Is the CCSD density matrix that of any state? The H₇⁻ chain at 1.3 Å, (8e, 7o)

The 7 protons lie in order on a line, with the spacing 1.3 Å. H is the Coulomb Hamiltonian of 8 electrons in all 7 orbitals of STO-6G, taken as natural orbitals of the lowest ¹Ag. This finite model is defined by its integrals in double precision, and its lower bounds say nothing about the continuum.

Orbitals (D2h labels; main atomic weights):
1 (ag): σ; H3/H5 1s 48%, H4 1s 38%
2 (b₁u): σ; H3/H5 1s 54%, H2/H6 1s 42%
3 (ag): σ; H1/H7 1s 48%, H2/H6 1s 37%
4 (b₁u): nonbonding σ; H1/H7 1s 70%, H3/H5 1s 22%
5 (ag): σ*; H1/H7 1s 45%, H2/H6 1s 29%
6 (b₁u): σ*; H2/H6 1s 49%, H1/H7 1s 27%
7 (ag): σ*; H3/H5 1s 45%, H4 1s 28%

The determinant Φ with occupations |2222000⟩ lies at −3.3551 hartree. E is H's lowest singlet eigenvalue, in millihartree (mEh) from there, and −E will be called the correlation energy. Which positivity conditions do the CCSD moments break, and does that take the CCSD energy below E?

Energy bounds are rounded outwards (lower ones down, upper ones up), and the Hartree–Fock, MP2, CCSD and CCSD(T) energies towards E. The bounds' gaps, and the percentages that follow, come from the printed numbers.

⟨H⟩ is linear in the one- and two-electron density matrices (the moments), so its minimum under conditions that every state obeys is a lower bound, here certified in interval arithmetic. The minimizing moments are called the optimum. With annihilators a, occupations n = a†a and their total N, ⟨B†B⟩ ≥ 0 for any linear combination B of monomials aa (D), a†a† (Q) or a†a (G). For aaa (T1) or a†aa (T2), the three-electron terms cancel in ⟨B†B + BB†⟩ ≥ 0. The moments are spin-invariant, and obey the sum rules ⟨X(N − 8)⟩ = ⟨XS_z⟩ = 0 for X = 1 or a†a.

Full CI (254 ¹Ag functions) gives a state Ψ with the leading weights |2222000⟩ 0.848, |2220200⟩ 0.035, |2211110⟩ 0.030, |2202200⟩ 0.012, |2112110⟩ 0.0081, |2121101⟩ 0.0078. Ψ proves E ≤ −144.251 and is numerically exact, so a lower bound's gap to that is its own slack. MP2, CCSD (iterated from the CISD amplitudes) and CCSD(T) are floating-point values for the same H, on the restricted Hartree–Fock solution that Φ relaxes to. Its HOMO–LUMO gap is 0.37 hartree. In mEh from Φ, it lies at −4.215, MP2 at −97.274, CCSD at −142.103 and CCSD(T) at −143.960.

The CCSD moments are symmetrized matrix elements between its left (Λ) and right states. They obey the sum rules and give its energy, but since the two states differ, squares need not be positive. Like the optima, they are uncertified. In this selection, n with no arrow counts both spins, and S is an orbital's spin.
rounded mean of | Ψ | CCSD | DQG+T1+T2 | DQG
n₁ | 1.963 | 1.965 | 1.961 | 1.932
n₂ | 1.954 | 1.956 | 1.951 | 1.924
n₃ | 1.905 | 1.907 | 1.902 | 1.892
n₄ | 1.863 | 1.866 | 1.858 | 1.813
n₅ | 0.171 | 0.168 | 0.179 | 0.260
n₆ | 0.091 | 0.087 | 0.093 | 0.108
n₇ | 0.054 | 0.051 | 0.055 | 0.072
a†₅↑a†₅↓a₄↓a₄↑ | −0.181 | −0.183 | −0.183 | −0.219
a†₅↑a†₅↓a₃↓a₃↑ | −0.106 | −0.105 | −0.106 | −0.098
a†₆↑a†₆↓a₃↓a₃↑ | −0.073 | −0.078 | −0.073 | −0.067
S₅·S₆ | −0.024 | −0.025 | −0.024 | −0.017
S₃·S₄ | −0.022 | −0.023 | −0.022 | −0.025

An eigenvalue is the least value of a condition's mean square over B with coefficients of norm 1. For the CCSD moments:
condition | eigenvalue | its operator B
D | −0.00028 | 0.80 a₆↓a₆↑ + 0.48 a₇↓a₇↑ − 0.30 a₅↓a₅↑ + 0.13 a₇↓a₅↑ − 0.13 a₇↑a₅↓ + …
Q | −0.00035 | 0.65 a†₃↑a†₃↓ + 0.44 a†₂↑a†₂↓ + 0.31 a†₁↑a†₁↓ − 0.29 a†₂↑a†₄↓ + 0.29 a†₂↓a†₄↑ + …
G | −0.00034 | 0.54 a†₃↑a₆↑ − 0.54 a†₃↓a₆↓ + 0.25 a†₂↑a₅↑ − 0.25 a†₂↓a₅↓ − 0.25 a†₄↑a₇↑ + …
T1 | −0.00013 | 0.53 a₆↓a₆↑a₂↑ + 0.39 a₇↑a₆↓a₁↑ − 0.33 a₇↓a₆↑a₁↑ + 0.27 a₇↓a₇↑a₂↑ + 0.26 a₇↓a₆↑a₃↑ + …
T2 | −0.0013 | 0.33 n₅↓a₅↑ + 0.32 n₇↓a₅↑ + 0.31 n₆↓a₅↑ − 0.23 a†₃↓a₆↑a₄↓ + 0.20 n₆↑a₅↑ + …

CCSD violates D, for example on orbitals 1, 2, 3 [σ], 4 [nonbonding σ] and 5, 7 [σ*]. Take B₁ = a₃↑a₁↑, B₂ = a₄↑a₂↑ and B₃ = a₇↑a₅↑.
rounded mean of | Ψ | CCSD
B₁†B₁ = n₁↑n₃↑ | 0.934560 | 0.936184
B₂†B₂ = n₂↑n₄↑ | 0.910351 | 0.911406
B₃†B₃ = n₅↑n₇↑ | 0.002775 | 0.000964
B₁†B₂ = a†₁↑a†₃↑a₄↑a₂↑ | 0.000567 | 0.000407
B₁†B₃ = a†₁↑a†₃↑a₇↑a₅↑ | 0.014088 | 0.013999
B₂†B₃ = a†₂↑a†₄↑a₇↑a₅↑ | 0.025593 | 0.026401
For B = B₁ + 2B₂ − 65B₃, the last column gives ⟨B†B⟩ = 0.936184 + 4×0.911406 + 4225×0.000964 + 4×0.000407 − 130×0.013999 − 260×0.026401 = −0.027794, against 7.816987 in Ψ.

CCSD violates Q, for example on orbitals 3 [σ], 4 [nonbonding σ] and 5, 6, 7 [σ*]. Take B₁ = a†₆↑a†₇↑, B₂ = a†₅↑a†₆↑ and B₃ = a†₃↑a†₄↑.
rounded mean of | Ψ | CCSD
B₁†B₁ = (1−n₆↑)(1−n₇↑) = 1 − n₆↑ − n₇↑ + n₆↑n₇↑ | 0.92963 | 0.93152
B₂†B₂ = (1−n₅↑)(1−n₆↑) = 1 − n₅↑ − n₆↑ + n₅↑n₆↑ | 0.87467 | 0.87448
B₃†B₃ = (1−n₃↑)(1−n₄↑) = 1 − n₃↑ − n₄↑ + n₃↑n₄↑ | 0.00353 | 0.00122
B₁†B₂ = (1 − n₆↑)a†₅↑a₇↑ | 0.00111 | 0.00123
B₁†B₃ = a₇↑a₆↑a†₃↑a†₄↑ = a†₃↑a†₄↑a₇↑a₆↑ | 0.01220 | 0.01059
B₂†B₃ = a₆↑a₅↑a†₃↑a†₄↑ = a†₃↑a†₄↑a₆↑a₅↑ | 0.03210 | 0.03183
For B = B₁ + 3B₂ − 74B₃, the last column gives ⟨B†B⟩ = 0.93152 + 9×0.87448 + 5476×0.00122 + 6×0.00123 − 148×0.01059 − 444×0.03183 = −0.20990, against 12.08060 in Ψ.

The lower bounds L are:
conditions | L | gap over −E | seconds
DQ | −660.323 | 358% | 0.2
DQG | −175.524 | 22% | 0.3
DQG+T1 | −151.693 | 5.2% | 0.6
DQG+T1+T2 | −145.283 | 0.72% | 3.0
Each comes with an identity ⟨H⟩ − L = a sum of squares, which holds for any moments that obey the sum rules. Split by condition, the certificates found give, in mEh:
certificate | moments | D | Q | G | T1 | T2 | rounding | ⟨H⟩ − L
DQ | Ψ | 39.424 | 476.647 | – | – | – | 0.001 | 516.072
DQ | CCSD | 39.444 | 478.777 | – | – | – | −0.001 | 518.220
DQG | Ψ | 4.042 | 5.882 | 21.348 | – | – | 0.001 | 31.273
DQG | CCSD | 4.781 | 6.225 | 22.416 | – | – | −0.001 | 33.421
DQG+T1 | Ψ | 0.130 | 0.471 | 2.672 | 4.168 | – | 0.001 | 7.442
DQG+T1 | CCSD | 0.231 | 1.280 | 3.221 | 4.858 | – | 0.000 | 9.590
DQG+T1+T2 | Ψ | 0.000 | 0.072 | 0.032 | 0.193 | 0.734 | 0.001 | 1.032
DQG+T1+T2 | CCSD | 0.000 | 0.491 | 0.042 | 0.370 | 2.277 | 0.000 | 3.180

CCSD is at least 2.148 mEh above E (about 1.5% of −E), although no state has its moments. CCSD(T) is at least 0.291 mEh above E (about 0.20% of −E). MP2 is at least 46.977 mEh above E (about 33% of −E).